Quantum bond vibrations in an acyclic C₁₄H₁₆ skeleton

In a Su–Schrieffer–Heeger model without Coulomb terms, 14 π electrons in all, each of spin ½, move on 14 carbon atoms, bonded along 1–2–3–4–5–6–7–8–9–10, 3–14, 4–13, 7–12, 8–11. The one-electron matrix h has −t on each of the 13 bonds, and each t is the coordinate of its own untruncated oscillator, with the potential (t − 1)²/κ and the quantum ω. In units of an unstrained bond's hopping, κ = 0.6 and ω = 0.05. Enclose the ground energy E, counted from the free oscillators' zero-point energy.

Bounds are rounded outwards (lower ones down, upper ones up), and both terms of a bond's energy are rounded so as to lower it. The tables' gaps come from the printed numbers.

At t = 1, det(x + h) = (x⁷ + x⁶ − 6x⁵ − 5x⁴ + 8x³ + 5x² − 2x − 1)(x⁷ − x⁶ − 6x⁵ + 5x⁴ + 8x³ − 5x² − 2x + 1). The occupied Hückel levels are −2.181, −2.009, −1.432, −1.121, −0.676, −0.545, −0.386, which before rounding give −16.698. A Lewis structure that doubles 1–2, 3–14, 4–13, 5–6, 7–12, 8–11, 9–10, at t = 1.6, gives E ≤ −7·2.6 = −18.2.

At any geometry the electrons' energy is at least −tr|X|, with X = h − μ, and tr|X| ≤ tr(A + XA⁻¹X)/2 for every matrix A > 0. That is quadratic in the t's, so H lies above a set of softened harmonic oscillators. For μ = 0 and a diagonal A, each atom adds −A/2. A bond gains −ct², with c the mean of 1/A on its two atoms, and its ground energy is −c/(1 − κc) + (ω/2)(√(1 − κc) − 1).
A = 2, as in McClelland's bound, gives E ≥ −14·1 − 13(0.7143 + 0.0041) = −23.3392. Better, take A = 1.5 on the six atoms with one bond, 2 on the four atoms with two bonds and 2.4 on the four atoms with three bonds:
two bonds of type 1–2: c = 7/12, 1 − κc = 13/20, energy −0.8975 − 0.0049
four bonds of type 1–3: c = 13/24, 1 − κc = 27/40, energy −0.8025 − 0.0045
one bond of type 2–2: c = 1/2, 1 − κc = 7/10, energy −0.7143 − 0.0041
four bonds of type 2–3: c = 11/24, 1 − κc = 29/40, energy −0.6322 − 0.0038
two bonds of type 3–3: c = 5/12, 1 − κc = 3/4, energy −0.5556 − 0.0034
So E ≥ −(6·1.5 + 4·2 + 4·2.4)/2 − 2·0.9024 − 4·0.807 − 1·0.7184 − 4·0.636 − 2·0.559 = −22.7132.

From above, relaxing the bonds to t = 1 + κp, with p the bond order, moves the levels to −2.90, −2.68, −2.05, −1.66, −1.13, −0.94, −0.71, at an elastic cost of 3.768. From the unrounded levels, that determinant gives E ≤ −20.383, and mixing in states with one phonon and one electron–hole pair gives E ≤ −20.397 (20 ms). The unrounded levels' HOMO–LUMO gap goes from 0.773 to 1.420. The tables give upper minus lower bound relative to the upper bound's gain over Hückel, here 3.699. The choice A = |X|, with μ at the Fermi level, makes the inequality exact at one geometry. At the relaxed one its diagonal is 1.46, 1.88, 2.14, 2.16, 1.77, 1.77, 2.16, 2.14, 1.88, 1.46, 1.35, 1.32, 1.32, 1.35. The first two rows are worked above, and each later bound is a separate certificate with a full matrix A.
A | E ≥ | gap
a number | −23.3392 | 80%
by number of bonds | −22.7132 | 63%
|X| with every t ≈ 1.38 | −20.969 | 15%
|X| at the relaxed geometry | −20.459 | 1.7%
optimized (20 ms) | −20.459 | 1.7%

At the relaxed geometry the comparison potential touches the true one and is convex, so for classical nuclei that geometry is the global minimum (to 10⁻⁶ in energy). The optimized A leaves frequencies of 0.66, 0.68, 0.70, 0.71, 0.73, 0.75, 0.75, 0.80, 0.81, 0.84, 0.84, 0.86, 0.86 times ω. Against the determinant it loses 0.076, 0.34% of that in the potential's minimum and 99.66% in zero-point energy, while the phonon admixture gains 0.014. Uncertified:
bonds | Hückel p | relaxed t | mean t in the lower bound
1–2, 9–10 | 0.91 | 1.56 | 1.56
2–3, 8–9 | 0.41 | 1.21 | 1.21
3–4, 7–8 | 0.37 | 1.19 | 1.19
3–14, 8–11 | 0.83 | 1.53 | 1.53
4–5, 6–7 | 0.44 | 1.22 | 1.23
4–13, 7–12 | 0.81 | 1.52 | 1.52
5–6 | 0.81 | 1.52 | 1.51

one change | range of relaxed t | E ≥, relaxed A | E ≥, optimized A | E ≤ | gap
ω = 0.03 | as above | −20.429 | −20.429 | −20.391 | 1.0%
ω = 0.3 | as above | −20.837 | −20.828 | −20.461 | 9.8%
ω = 0.5 | as above | −21.139 | −21.116 | −20.505 | 16%
ω = 1 | as above | −21.895 | −21.807 | −20.596 | 31%
κ = 0.1 | 1.04 to 1.09 | −17.316 | −17.316 | −17.303 | 2.1%
κ = 0.2 | 1.07 to 1.18 | −17.938 | −17.938 | −17.912 | 2.1%
κ = 0.3 | 1.10 to 1.28 | −18.563 | −18.563 | −18.527 | 2.0%
κ = 1.2 | 1.33 to 2.15 | −24.334 | −24.334 | −24.236 | 1.3%
κ = 1.5 | 1.39 to 2.44 | −26.305 | −26.304 | −26.194 | 1.2%